A sum of squares for spinless fermions on a sawtooth ring of three triangles

The c are fermion operators, and n = c†c. There are N particles. Enclose the lowest eigenvalue E₀ of
  (a) H = 2n₁n₂ + 2n₁n₃ + 2n₁n₅ + 2n₁n₆ + 2n₂n₃ + 2n₃n₄ + 2n₃n₅ + 2n₄n₅ + 2n₅n₆ − (c†₁c₂ + c†₁c₃ + c†₁c₅ + c†₁c₆ + c†₂c₃ + c†₃c₄ + c†₃c₅ + c†₄c₅ + c†₅c₆ + h.c.); N = 2
  (b) H = −n₁n₂ − n₁n₃ − n₁n₅ − n₁n₆ − n₂n₃ − n₃n₄ − n₃n₅ − n₄n₅ − n₅n₆ − (c†₁c₂ + c†₁c₃ + c†₁c₅ + c†₁c₆ + c†₂c₃ + c†₃c₄ + c†₃c₅ + c†₄c₅ + c†₅c₆ + h.c.); N = 3

Bounds are rounded outwards (lower ones down, upper ones up). Unless stated otherwise, percentages come from the rounded numbers as printed.

(a) The aim is to write the energy as a constant plus squares A†A, whose means cannot be negative. H is unchanged by complex conjugation and the site permutations (1 3 5)(2 4 6) and (1 3)(4 6). Average the ground state over the group that these generate, and write ≃ between operators that then have equal means. Then H ≃ −12c†₁c₂ − 6c†₁c₃ + 12n₁n₂ + 6n₁n₃. Take
  A₁ = 12c₁ − 7c₂ + c₄ − 5c₅ − 6c₆ + 6n₅c₁ − 2n₅c₃ − n₅c₄ + n₅c₆
    A₁†A₁ = 144n₁ + 49n₂ + n₄ + 25n₅ + 36n₆ + 180n₁n₅ + 4n₃n₅ − n₄n₅ − 11n₅n₆ − (84c†₁c₂ − 12c†₁c₄ + 60c†₁c₅ + 72c†₁c₆ + 7c†₂c₄ − 35c†₂c₅ − 42c†₂c₆ + 5c†₄c₅ + 6c†₄c₆ − 30c†₅c₆ + 42n₅c†₁c₂ + 36n₅c†₁c₃ + 12n₅c†₁c₄ + 18n₅c†₁c₆ − 14n₅c†₂c₃ − 7n₅c†₂c₄ + 7n₅c†₂c₆ − 10n₅c†₃c₆ − 6n₅c†₄c₆ + h.c.) ≃ 169n₁ + 86n₂ − 262c†₁c₂ − 120c†₁c₃ + 94c†₁c₄ + 58c†₂c₄ − 12n₁n₂ + 184n₁n₃ − 36n₁c†₂c₃ − 4n₁c†₂c₅ + 12n₁c†₂c₆ − 72n₁c†₃c₅ − 56n₅c†₁c₂
  A₂ = 4c†₁ + 4c†₂ + 6c†₃ + 4c†₄ + 6c†₅ + c†₆ − 6n₁c†₃ + n₃c†₄
    A₂†A₂ = 121 − 52n₁ − 16n₂ − 27n₃ − 16n₄ − 36n₅ − n₆ + 36n₁n₃ − 9n₃n₄ − (16c†₁c₂ + 16c†₁c₄ + 24c†₁c₅ + 4c†₁c₆ + 24c†₂c₃ + 16c†₂c₄ + 24c†₂c₅ + 4c†₂c₆ + 30c†₃c₄ + 36c†₃c₅ + 6c†₃c₆ + 24c†₄c₅ + 4c†₄c₆ + 6c†₅c₆ − 24n₁c†₂c₃ − 30n₁c†₃c₄ − 36n₁c†₃c₅ − 6n₁c†₃c₆ + 4n₃c†₁c₄ + 4n₃c†₂c₄ + 6n₃c†₄c₅ + n₃c†₄c₆ + h.c.) ≃ 121 − 115n₁ − 33n₂ − 208c†₁c₂ − 120c†₁c₃ − 92c†₁c₄ − 48c†₂c₄ − 9n₁n₂ + 36n₁n₃ + 36n₁c†₂c₃ − 2n₁c†₂c₄ + 4n₁c†₂c₅ − 8n₁c†₂c₆ + 72n₁c†₃c₅ + 60n₅c†₁c₂
  (Σn − 2) ≃ −2 + 3n₁ + 3n₂, whose mean is 0
Let W = A₁†A₁ + A₂†A₂ − 18(Σn − 2), and compare it with the energy term by term:
operator | coefficient in W | in 40H
c†₁c₂ | −262 − 208 = −470 | −480
c†₁c₃ | −120 − 120 = −240 | −240
n₁n₂ | −12 − 9 = −21 | 480
n₁n₃ | 184 + 36 = 220 | 240
n₁ | 169 − 115 − 18·3 = 0 | 0
n₁c†₃c₅ | −72 + 72 = 0 | 0
c†₁c₄ | 94 − 92 = 2 | 0
n₁c†₂c₅ | −4 + 4 = 0 | 0
n₁c†₂c₃ | −36 + 36 = 0 | 0
n₂ | 86 − 33 − 18·3 = −1 | 0
c†₂c₄ | 58 − 48 = 10 | 0
n₅c†₁c₂ | −56 + 60 = 4 | 0
n₁c†₂c₆ | 12 − 8 = 4 | 0
n₁c†₂c₄ | −2 | 0
1 | 121 − 18·(−2) = 157 | 0
So 40H ≃ W − 157 + n₂ − 10c†₁c₂ − 2c†₁c₄ − 10c†₂c₄ + 501n₁n₂ + 20n₁n₃ + 2n₁c†₂c₄ − 4n₁c†₂c₆ − 4n₅c†₁c₂. As ⟨W⟩ ≥ 0 and products of n's have means in [0, 1] and the other terms in [−½, ½], E₀ ≥ (−157 − 5 − 1 − 5 − 1 − 2 − 2)/40 = −4.325.

For an upper bound, fill the orthogonal orbitals (−1, −1, 0, 1, 0, −1) and (2, 1, 3, 4, 3, 1). Then γᵢⱼ = ⟨c†ᵢcⱼ⟩ is the sum of vᵢvⱼ/|v|² over the orbitals v, so γ₁₁ = 7/20, γ₂₂ = γ₆₆ = 11/40, γ₃₃ = γ₅₅ = γ₃₅ = 9/40, γ₄₄ = 13/20, γ₁₂ = γ₁₆ = γ₃₄ = γ₄₅ = 3/10, γ₁₃ = γ₁₅ = 3/20, γ₂₃ = γ₅₆ = 3/40. By Wick's theorem, ⟨nᵢnⱼ⟩ = γᵢᵢγⱼⱼ − γᵢⱼ², so ⟨n₁n₂⟩ = ⟨n₁n₆⟩ = 1/160, ⟨n₁n₃⟩ = ⟨n₁n₅⟩ = ⟨n₂n₃⟩ = ⟨n₃n₄⟩ = ⟨n₄n₅⟩ = ⟨n₅n₆⟩ = 9/160, ⟨n₃n₅⟩ = 0. This gives −8·(3/10) − 4·(3/20) − 4·(3/40) − 2·(9/40) = −15/4 from the hopping and 4·(1/160) + 12·(9/160) = 7/10 from the interaction. So ⟨H⟩ = −3.05.

Hence −4.325 ≤ E₀ ≤ −3.05, a gap of 34% of the energy that the trial state gains by hopping (3.75). Numerically (uncertified) E₀ ≈ −3.1268, so the lower bound has 94% of the slack. Of the unrounded lower bound's slack in the ground state, in shares rounded to add up, the squares in turn hold 10%, 30%, and the leftover terms 60%.

(b) Average as before. Then H ≃ −12c†₁c₂ − 6c†₁c₃ − 6n₁n₂ − 3n₁n₃. Take
  A₁ = n₃c†₁ − 5n₃c†₄ − n₃c†₅ − 5n₄c†₃
    A₁†A₁ = 27n₃ + 25n₄ − n₁n₃ − 50n₃n₄ − n₃n₅ − (25c†₃c₄ − 5n₃c†₁c₄ − n₃c†₁c₅ + 5n₃c†₄c₅ − 5n₄c†₁c₃ + 5n₄c†₃c₅ + h.c.) ≃ 27n₁ + 25n₂ − 50c†₁c₂ − 50n₁n₂ − 2n₁n₃ − 10n₁c†₂c₃ + 10n₁c†₂c₅ + 2n₁c†₃c₅ − 10n₂c†₁c₃ + 10n₂c†₁c₅
  A₂ = 5c†₁ + 6c†₃ + 6c†₄ + 6c†₅ + 3c†₆ + 3n₃c†₅ + 4n₅c†₃ − 3n₅c†₆
    A₂†A₂ = 142 − 25n₁ + 9n₃ − 36n₄ + 19n₅ − 9n₆ − 109n₃n₅ + 9n₅n₆ − (30c†₁c₃ + 30c†₁c₄ + 30c†₁c₅ + 15c†₁c₆ + 36c†₃c₄ + 90c†₃c₅ + 18c†₃c₆ + 36c†₄c₅ + 18c†₄c₆ + 15n₃c†₁c₅ + 18n₃c†₄c₅ + 20n₅c†₁c₃ − 15n₅c†₁c₆ + 24n₅c†₃c₄ − 18n₅c†₃c₆ − 18n₅c†₄c₆ + h.c.) ≃ 142 + 3n₁ − 45n₂ − 174c†₁c₂ − 300c†₁c₃ − 96c†₁c₄ − 36c†₂c₄ + 9n₁n₂ − 109n₁n₃ − 54n₁c†₂c₃ + 36n₁c†₂c₅ + 36n₁c†₂c₆ − 70n₁c†₃c₅
  A₃ = 3c†₃c₁ − 4c†₃c₅ + 4n₂n₃ − 3n₃n₄
    A₃†A₃ = 9n₁ + 16n₅ − 9n₁n₃ + 16n₂n₃ + 9n₃n₄ − 16n₃n₅ − 24n₂n₃n₄ − (12c†₁c₅ − 12n₂c†₁c₃ + 16n₂c†₃c₅ − 12n₃c†₁c₅ + 9n₄c†₁c₃ − 12n₄c†₃c₅ + h.c.) ≃ 25n₁ − 24c†₁c₃ + 25n₁n₂ − 25n₁n₃ + 24n₁c†₃c₅ + 48n₂c†₁c₃ − 50n₂c†₁c₅ − 24n₁n₂n₆
  A₄ = 5n₅ − 3c†₅c₁ + 3c†₅c₃ − 9c†₅c₄ − c†₅c₆ (a G condition, as squares of one-body operators are called)
    A₄†A₄ = 9n₁ + 9n₃ + 81n₄ + 25n₅ + n₆ − 9n₁n₅ − 9n₃n₅ − 81n₄n₅ − n₅n₆ − (9c†₁c₃ − 27c†₁c₄ + 15c†₁c₅ − 3c†₁c₆ + 27c†₃c₄ − 15c†₃c₅ + 3c†₃c₆ + 45c†₄c₅ − 9c†₄c₆ + 5c†₅c₆ − 9n₅c†₁c₃ + 27n₅c†₁c₄ + 3n₅c†₁c₆ − 27n₅c†₃c₄ − 3n₅c†₃c₆ + 9n₅c†₄c₆ + h.c.) ≃ 43n₁ + 82n₂ − 148c†₁c₂ − 18c†₁c₃ + 48c†₁c₄ + 18c†₂c₄ − 82n₁n₂ − 18n₁n₃ + 48n₁c†₂c₃ − 48n₁c†₂c₅ − 18n₁c†₂c₆ + 18n₁c†₃c₅
  (Σn − 3) ≃ −3 + 3n₁ + 3n₂, whose mean is 0
Let W = 5A₁†A₁ + A₂†A₂ + A₃†A₃ + 2A₄†A₄ − 83(Σn − 3):
operator | in W | in 60H
c†₁c₂ | 5·(−50) − 174 + 2·(−148) = −720 | −720
c†₁c₃ | −300 − 24 + 2·(−18) = −360 | −360
n₁n₂ | 5·(−50) + 9 + 25 + 2·(−82) = −380 | −360
n₁n₃ | 5·(−2) − 109 − 25 + 2·(−18) = −180 | −180
n₁ | 5·27 + 3 + 25 + 2·43 − 83·3 = 0 | 0
n₂c†₁c₅ | 5·10 − 50 = 0 | 0
n₁c†₂c₅ | 5·10 + 36 + 2·(−48) = −10 | 0
n₁c†₃c₅ | 5·2 − 70 + 24 + 2·18 = 0 | 0
n₂ | 5·25 − 45 + 2·82 − 83·3 = −5 | 0
n₂c†₁c₃ | 5·(−10) + 48 = −2 | 0
n₁c†₂c₃ | 5·(−10) − 54 + 2·48 = −8 | 0
c†₁c₄ | −96 + 2·48 = 0 | 0
c†₂c₄ | −36 + 2·18 = 0 | 0
n₁c†₂c₆ | 36 + 2·(−18) = 0 | 0
n₁n₂n₆ | −24 | 0
1 | 142 − 83·(−3) = 391 | 0
So 60H ≃ W − 391 + 5n₂ + 20n₁n₂ + 8n₁c†₂c₃ + 10n₁c†₂c₅ + 2n₂c†₁c₃ + 24n₁n₂n₆. Thus E₀ ≥ (−391 − 4 − 5 − 1)/60 = −401/60 ≥ −6.6834.

For an upper bound, fill the orthogonal orbitals (1, 0, 1, 1, 2, 1), (1, 0, −1, −1, 0, 1) and (3, 4, 3, −1, −2, −1). Then γ₁₁ = γ₃₃ = γ₅₅ = 3/5, γ₂₂ = γ₄₄ = γ₆₆ = 2/5, γ₁₂ = γ₁₆ = γ₂₃ = γ₃₄ = γ₄₅ = γ₅₆ = 3/10, γ₁₃ = γ₁₅ = γ₃₅ = 1/10. By Wick's theorem, ⟨n₁n₂⟩ = ⟨n₁n₆⟩ = ⟨n₂n₃⟩ = ⟨n₃n₄⟩ = ⟨n₄n₅⟩ = ⟨n₅n₆⟩ = 3/20, ⟨n₁n₃⟩ = ⟨n₁n₅⟩ = ⟨n₃n₅⟩ = 7/20. This gives −12·(3/10) − 6·(1/10) = −21/5 from the hopping and −6·(3/20) − 3·(7/20) = −39/20 from the interaction. So ⟨H⟩ = −6.15.

Hence −6.6834 ≤ E₀ ≤ −6.15, a gap of 13% of the energy that the trial state gains by hopping (4.2). Numerically E₀ ≈ −6.1840, so the lower bound has 94% of the slack. The squares hold 24%, 17%, 7%, 3%, and the leftover terms 49%.